# Selected configuration interaction with a rigorous bound on everything left out: 7 electrons in 6 orbitals of the vinoxy radical

The vinoxy radical (C₂H₃O, SMILES [CH2]C=O, with its heavy atoms numbered from the left). Bond lengths in Å: C1–C2 1.41; C2–O 1.23; C1–H4 1.08. We keep 7 electrons in 6 localized ROHF/6-31G orbitals of the doublet, and freeze the other 16. Filled in the mean field: 1 = sp(O), 2 = σ(C1–H4), 3 = π(C2–O). Half filled: 4 = p(C1) − p(O). Empty: 5 = π*(C1–C2–O), 6 = σ*(C1–H4). The exchange integrals (pq|pq) listed below are rounded up, to keep the repulsion positive.

H = Σ h_pq E_pq + ½ Σ (pq|rs) (E_pq E_rs − δ_qr E_ps), where E_pq = a†_p↑ a_q↑ + a†_p↓ a_q↓. It is defined by these rounded integrals, in units of 5 millihartree, with h_pq = h_qp and (pq|rs) = (qp|rs) = (rs|pq). Any others are zero.
h11 = −682, h22 = −540, h33 = −572, h44 = −467, h55 = −462, h66 = −353, h16 = −3, h26 = −30, h34 = 34, h35 = −61, h45 = 35
(11|11) = 176, (11|22) = 39, (11|33) = 110, (11|44) = 54, (11|55) = 89, (11|66) = 38, (22|22) = 139, (22|33) = 47, (22|44) = 88, (22|55) = 58, (22|66) = 129, (33|33) = 107, (33|44) = 62, (33|55) = 97, (33|66) = 46, (44|44) = 96, (44|55) = 71, (44|66) = 86, (55|55) = 103, (55|66) = 57, (66|66) = 130
(12|12) = 1, (13|13) = 13, (14|14) = 4, (15|15) = 9, (16|16) = 1, (23|23) = 1, (24|24) = 8, (25|25) = 2, (26|26) = 32, (34|34) = 12, (35|35) = 27, (36|36) = 1, (45|45) = 15, (46|46) = 5, (56|56) = 2
(11|12) = 1, (11|16) = 3, (11|26) = 2, (11|34) = −27, (11|35) = 34, (11|45) = −25, (22|12) = −1, (22|16) = −1, (22|26) = 1, (22|34) = 11, (22|35) = −1, (22|45) = 18, (33|16) = 1, (33|26) = 5, (33|34) = −15, (33|35) = 10, (33|45) = −18, (44|12) = −1, (44|26) = 19, (44|34) = 9, (44|45) = 15, (55|16) = 1, (55|26) = 9, (55|34) = −4, (55|35) = −6, (55|45) = −11, (66|12) = −1, (66|16) = −1, (66|26) = −3, (66|34) = 11, (66|35) = −2, (66|45) = 18
(13|14) = −6, (13|15) = 10, (14|15) = −5, (16|34) = −1, (16|35) = 1, (16|45) = −1, (23|24) = 1, (23|25) = 1, (23|46) = 1, (24|25) = 3, (24|36) = 1, (24|46) = 5, (24|56) = 2, (25|46) = 2, (25|56) = 1, (26|34) = 4, (26|35) = −1, (26|45) = 6, (34|35) = −13, (34|45) = 10, (35|45) = −4, (36|46) = 1, (46|56) = 2

Proved bounds are rounded outwards, and the gaps between them come from the printed numbers. Means, estimates and other approximate numbers below are rounded one at a time, so a list of them can miss its exact total in the last digit, and one that shows as zero may just be small.

Let E be the lowest energy of 7 electrons with total spin 1/2. Diagonalizing H among a few configurations gives an upper bound, and second-order perturbation theory estimates what the others add. The aim is to turn that estimate into a lower bound, without using any matrix element between two of the others. Write n1 = E_11, T12 = E_12 + E_21 and so on.

## A cheap bound that depends only on the occupations

Let δn = n − (2, 2, 2, 1, 0, 0), and let X_pq be δn_p for p = q and T_pq for p < q. Let W = ½ Σ (pq|rs) X_pq X_rs, summed over p ≤ q and r ≤ s. Then H − W is a one-electron operator, which is h plus the mean field's Hartree potential, less its Hartree energy and the self-interaction ½ Σ (pr|rq) E_pq:
H − W = −2589 − 80 δn1 − 93.5 δn2 − 62.5 δn3 − 33 δn4 + 18 δn5 + 73.5 δn6 − T12 + 2 T16 + 3 T26 − 12 T34 + 12.5 T35 + 4.5 T45
Completing the square on each T in W leaves a screened repulsion between the δn alone. Rounded, with its diagonal lowered until an exact Cholesky factorization shows that W − W′ is a sum of squares, it is
W′ = 49.5 δn1² + 56.5 δn2² + 38.5 δn3² + 36 δn4² + 42 δn5² + 51 δn6² + 68 δn1 δn2 + 71 δn1 δn3 + 70 δn1 δn4 + 75 δn1 δn5 + 70 δn1 δn6 + 71 δn2 δn3 + 71 δn2 δn4 + 75 δn2 δn5 + 104 δn2 δn6 + 75 δn3 δn4 + 80 δn3 δn5 + 72 δn3 δn6 + 77 δn4 δn5 + 71 δn4 δn6 + 76 δn5 δn6
Squaring a_p ± a_q and its adjoint shows that ±T_pq is at most n_p + n_q, at most 4 − n_p − n_q, and so at most 2. Bound each T in H − W by the first of these if the mean field puts fewer than two electrons in p and q, by the second if it puts more, and otherwise by 2. Then H ≥ M, where
M = −2640.5 − 79 δn1 − 92.5 δn2 − 50.5 δn3 − 25.5 δn4 + 13.5 δn5 + 73.5 δn6 + W′

From here on, write the occupations in a row, and measure energies from that of the mean-field determinant 222100, which is −2495. M is −145.5 there, so it is a poor bound by itself. But it is positive for most occupations, and only 14 of the 126 ways to occupy the orbitals with this spin have M ≤ 0:
222100: −145.5, 222010: −105.5, 222001: −30.5, 221200: −121, 221110: −81, 221101: −4, 221020: −39, 220210: −57.5, 220120: −15.5, 212200: −57, 212110: −16, 122200: −76.5, 122110: −36.5, 121210: −14

## Completing the square on the coupling

Let P project on some chosen occupations, with all their spin couplings, and Q on the rest. Take an energy L below the M of all the rest, and let D = Q (M − L) Q and C = Q H P. Then
H − L = (D + C)† D⁻¹ (D + C) + Q (H − M) Q + [P (H − L) P − C† D⁻¹ C].
The first two terms are nonnegative, so E ≥ L whenever the small matrix in brackets is. That matrix is second-order perturbation theory, with M in its denominators in place of the true energies. In each round below, the matrix in brackets was checked to be positive in exact arithmetic, and the upper bound, which is the lowest eigenvalue of PHP rounded up, was checked too. We stop if the two bounds differ by less than 1 millihartree plus 12% of the upper bound's size. Start with P as the occupations just listed.

## Round 1

P has 19 states. The upper bound is −7.18, and the highest L that works is −14.68. The lowest eigenvector x of the matrix in brackets has its main weights of about 0.94 on 222100, 0.02 on 221110 and 0.02 on 220120.
For the main occupations outside P, the table shows the length v of the part of Hx that has them, the mean energy H̄ of that part, and how much it lowers the energy of x in perturbation theory and in the bound. The table has up to ten of them, those for which its last column is largest.

| occupations | v | H̄ | M | v²/(H̄ − L) | v²/(M − L) |
| --- | --- | --- | --- | --- | --- |
| 212101 | 6.40 | 160.2 | 24 | 0.23 | 1.06 |
| 212011 | 6.54 | 266.4 | 65 | 0.15 | 0.54 |
| 211201 | 5.29 | 267.4 | 47.5 | 0.10 | 0.45 |
| 202210 | 2.71 | 279.0 | 116.5 | 0.03 | 0.06 |
| 202102 | 31.06 | 356.0 | 200.5 | 2.60 | 4.48 |
| 201202 | 3.19 | 423.0 | 223 | 0.02 | 0.04 |
| 201112 | 4.67 | 448.7 | 265 | 0.05 | 0.08 |
| 200122 | 4.55 | 553.0 | 330.5 | 0.04 | 0.06 |
| 022210 | 3.89 | 371.0 | 63.5 | 0.04 | 0.19 |
| 022120 | 7.28 | 384.0 | 105.5 | 0.13 | 0.44 |

Summed over everything outside P, with unrounded values, the energy of x is lowered by about 3.45 in perturbation theory and by 7.57 in the bound.
In the table, the difference is largest for 212101, 212011 and 202102, so move those into P.

## Round 2

P has 24 states. The upper bound is −10.23, and the highest L that works is −12.05. The lowest eigenvector x of the matrix in brackets has its main weights of about 0.59 on 122110 and 0.40 on 121210.
So L is now limited by a state that is unlike the mean field. What lowers it most is its coupling to 121120, whose M is 40.05 above L.

| occupations | v | H̄ | M | v²/(H̄ − L) | v²/(M − L) |
| --- | --- | --- | --- | --- | --- |
| 122020 | 20.95 | 215.0 | 5.5 | 1.93 | 25.01 |
| 121120 | 76.33 | 272.7 | 28 | 20.46 | 145.47 |
| 120220 | 57.06 | 381.0 | 49.5 | 8.28 | 52.90 |
| 112201 | 6.58 | 335.7 | 91 | 0.12 | 0.42 |
| 112111 | 11.46 | 357.1 | 132 | 0.36 | 0.91 |
| 112021 | 7.34 | 418.8 | 175 | 0.13 | 0.29 |
| 111211 | 21.06 | 478.4 | 153.5 | 0.90 | 2.68 |
| 111121 | 5.72 | 471.2 | 196.5 | 0.07 | 0.16 |
| 102112 | 24.60 | 516.4 | 307.5 | 1.15 | 1.89 |
| 101212 | 20.26 | 631.6 | 328 | 0.64 | 1.21 |

Summed over everything outside P, with unrounded values, the energy of x is lowered by about 34.14 in perturbation theory and by 231.29 in the bound.
In the table, the difference is largest for 121120 and 120220, so move those into P.

## Round 3

P has 27 states. The upper bound is −10.23, and the highest L that works is −11.81. The lowest eigenvector x of the matrix in brackets has its main weights of about 0.93 on 222100, 0.03 on 221110 and 0.02 on 220120.

| occupations | v | H̄ | M | v²/(H̄ − L) | v²/(M − L) |
| --- | --- | --- | --- | --- | --- |
| 211201 | 4.76 | 265.0 | 47.5 | 0.08 | 0.38 |
| 210211 | 2.37 | 362.2 | 111 | 0.02 | 0.05 |
| 210121 | 2.99 | 366.6 | 154 | 0.02 | 0.05 |
| 202210 | 2.60 | 279.0 | 116.5 | 0.02 | 0.05 |
| 201202 | 3.25 | 423.0 | 223 | 0.02 | 0.04 |
| 201112 | 6.18 | 447.2 | 265 | 0.08 | 0.14 |
| 200212 | 3.76 | 531.0 | 286.5 | 0.03 | 0.05 |
| 200122 | 6.95 | 553.0 | 330.5 | 0.09 | 0.14 |
| 022210 | 3.80 | 371.0 | 63.5 | 0.04 | 0.19 |
| 022120 | 7.13 | 384.0 | 105.5 | 0.13 | 0.43 |

Summed over everything outside P, with unrounded values, the energy of x is lowered by about 0.57 in perturbation theory and by 1.64 in the bound.
In the table, the difference is largest for 211201, 022210 and 022120, so move those into P.

## Round 4

P has 31 states. The upper bound is −10.48, and the highest L that works is −11.15. The lowest eigenvector x of the matrix in brackets has its main weights of about 0.93 on 222100, 0.03 on 221110 and 0.02 on 220120.

Summed over everything outside P, with unrounded values, the energy of x is lowered by about 0.34 in perturbation theory and by 0.69 in the bound.
The two bounds are now close, so stop here.

## Result

So −2506.15 ≤ E ≤ −2505.48 is proved for this Hamiltonian. The window is 0.67 wide (about 3.4 millihartree), against the 10.48 by which the upper bound lies below the mean-field determinant. Diagonalizing in floating point gives E ≈ −2505.82, which isn't part of the proof.